Local-energy lower bounds in the ¹S sector of charges −1, −1, +1 with masses 1, 1, 6

Particles 1, 2 and 3 have charges −1, −1, +1 and masses 1, 1, 6, and move in continuous space. The first two are identical, with spin ½. With ħ = 1,
H = p₁²/2 + p₂²/2 + p₃²/12 − 1/r₁ − 1/r₂ + 1/r₁₂,
where r₁ and r₂ are measured from particle 3 and p₃ = −p₁ − p₂.
The ¹S sector has L = 0, even parity and symmetry in the positions of 1 and 2. Its continuum starts at E∞ = −3/7, the 1s energy of the pair (1, 3), whose reduced mass is 6/7. Bound the bottom E₁ of its spectrum from below without knowing any higher level, with gaps relative to |E∞|.

Bounds and the final range are rounded outwards (lower ends down, upper ends up). Gaps come from the printed numbers.

Barta's inequality. Take φ = exp(−S), which needn't be normalizable. Writing ψ = φf gives ⟨H⟩ = ∫ |φ|² Σᵢ|∇ᵢf|²/(2mᵢ) + ⟨Hφ/φ⟩, so E₁ is at least the infimum of the local energy Hφ/φ = V + Σᵢ(ΔᵢS − |∇ᵢS|²)/(2mᵢ). The poles of the potential V cancel if S's slope in each distance is exactly that pair's reduced mass times its attraction, here (6/7) × 1 and −0.5 × 1. That gives S₀ = (6/7)r₁ + (6/7)r₂ − 0.5r₁₂ and, with θᵢ the angle at particle i,
Hφ/φ = −31/28 + (3/7) cos θ₁ + (3/7) cos θ₂ − (6/49) cos θ₃.
This is least on a straight line, since a stationary triangle would need all three cosines' coefficients to share a strict sign. With particle 1, 2 or 3 in the middle it is −241/196, −241/196 or −25/196, so E₁ ≥ −241/196. Dropping the repulsion and p₃² gives −1, which is better. From above, 154 Hylleraas terms give E₁ ≤ −0.44930.

Cubic corrections. Take S = S₀ + P/(ℓ² + r₁² + r₂²) with ℓ = 4, where the cubic P leaves those slopes unchanged wherever two particles meet. Hφ/φ is concave in P, so the best P solves a convex problem. Its terms were dropped one at a time, always the one least missed on a sample of triangles. The table admits them in the reverse order, and gives the best bound so far:
term added | E₁ ≥ | gap/|E∞|
(r₁ + r₂)(r₁r₂ − r₁₂²) | −241/196 | 1.8
r₁₂² | −0.948 | 1.2
(r₁³ + r₂³) | −0.774 | 0.76
r₁₂³ | −0.758 | 0.72
[r₁r₂(r₁ + r₂ − r₁₂) + r₁₂(r₁² + r₂²)/2] | −0.682 | 0.54
(r₁² + r₂²) | −0.651 | 0.47
With all the terms, ℓ = 0.8 gives −0.734, ℓ = 2 gives −0.673 and ℓ = 9 gives −0.766.

Certificates. Clearing denominators turns Hφ/φ − E into a polynomial of degree 11, and its Bernstein coefficients are checked to be nonnegative on boxes of size and shape that cover all triangles, however large. With P's coefficients rounded, which can cost a little,
P = 0.99r₁₂² − 0.27(r₁ + r₂)(r₁r₂ − r₁₂²) proves E₁ ≥ −0.949;
P = 1.56r₁₂² − 0.347(r₁³ + r₂³) − 0.116(r₁ + r₂)(r₁r₂ − r₁₂²) proves E₁ ≥ −0.775;
P = 0.84(r₁² + r₂²) + 1.1r₁₂² − 0.68(r₁³ + r₂³) − 0.35r₁₂³ − 0.55(r₁ + r₂)(r₁r₂ − r₁₂²) + 0.61[r₁r₂(r₁ + r₂ − r₁₂) + r₁₂(r₁² + r₂²)/2] proves E₁ ≥ −0.658. On a few triangles, the local energy of S₀ compares as follows with that for the last P, whose three parts use the unrounded slopes:
r₁, r₂, r₁₂ | Hφ/φ for S₀ | S's three slopes | V | terms linear in S | quadratic term | Hφ/φ
1, 2, 3 | −0.13 | 0.945, 0.833, −0.150 | −1.17 | 1.46 | −0.55 | −0.26
1, 5, 4 | −1.23 | 0.870, 0.269, 0.0543 | −0.95 | 1.06 | −0.49 | −0.38
2, 3, 4 | −0.41 | 0.815, 0.609, −0.00672 | −0.58 | 0.54 | −0.58 | −0.62
2, 10, 10 | −0.66 | 0.930, 0.140, 0.0710 | −0.50 | 0.54 | −0.54 | −0.50
3, 4, 5 | −0.51 | 0.689, 0.466, 0.0745 | −0.38 | 0.26 | −0.47 | −0.59
4, 5, 1 | −1.23 | 0.660, 0.427, −0.301 | 0.55 | −0.24 | −0.57 | −0.26

What holds the cubic bound down at ℓ = 4. The dual optimum (uncertified) is a distribution over the triangles where Hφ/φ is least, here with r₁ ≤ r₂. Each row merges nearby triangles and shows the heaviest:
weight | r₁, r₂, r₁₂
53% | 2.87, 2.92, 5.06
25% | 0.952, 0.952, ≈ 0 (flat)
17% | infinitely large, as ≈ 0 : 1.00 : 1.00 (flat)
5% | ≈ 0, 2.38, 2.38 (flat)
< 1% | all others

Higher degrees. Take S = S₀ + P/(ℓ² + r₁² + r₂²)ⁿ, with P of degree 2n + 1 and ℓ from a coarse scan:
n | coefficients | ℓ | E₁ ≥ | gap/|E∞| | seconds
1 | 6 | 4 | −0.651 | 0.47 | 0.4
2 | 23 | 4 | −0.4875 | 0.089 | 2
3 | 55 | 3 | −0.45747 | 0.019 | 10
4 | 106 | 3 | −0.45098 | 0.0039 | 40
So −0.45098 ≤ E₁ ≤ −0.44930. The binding energy lies between 0.02072 and 0.02241.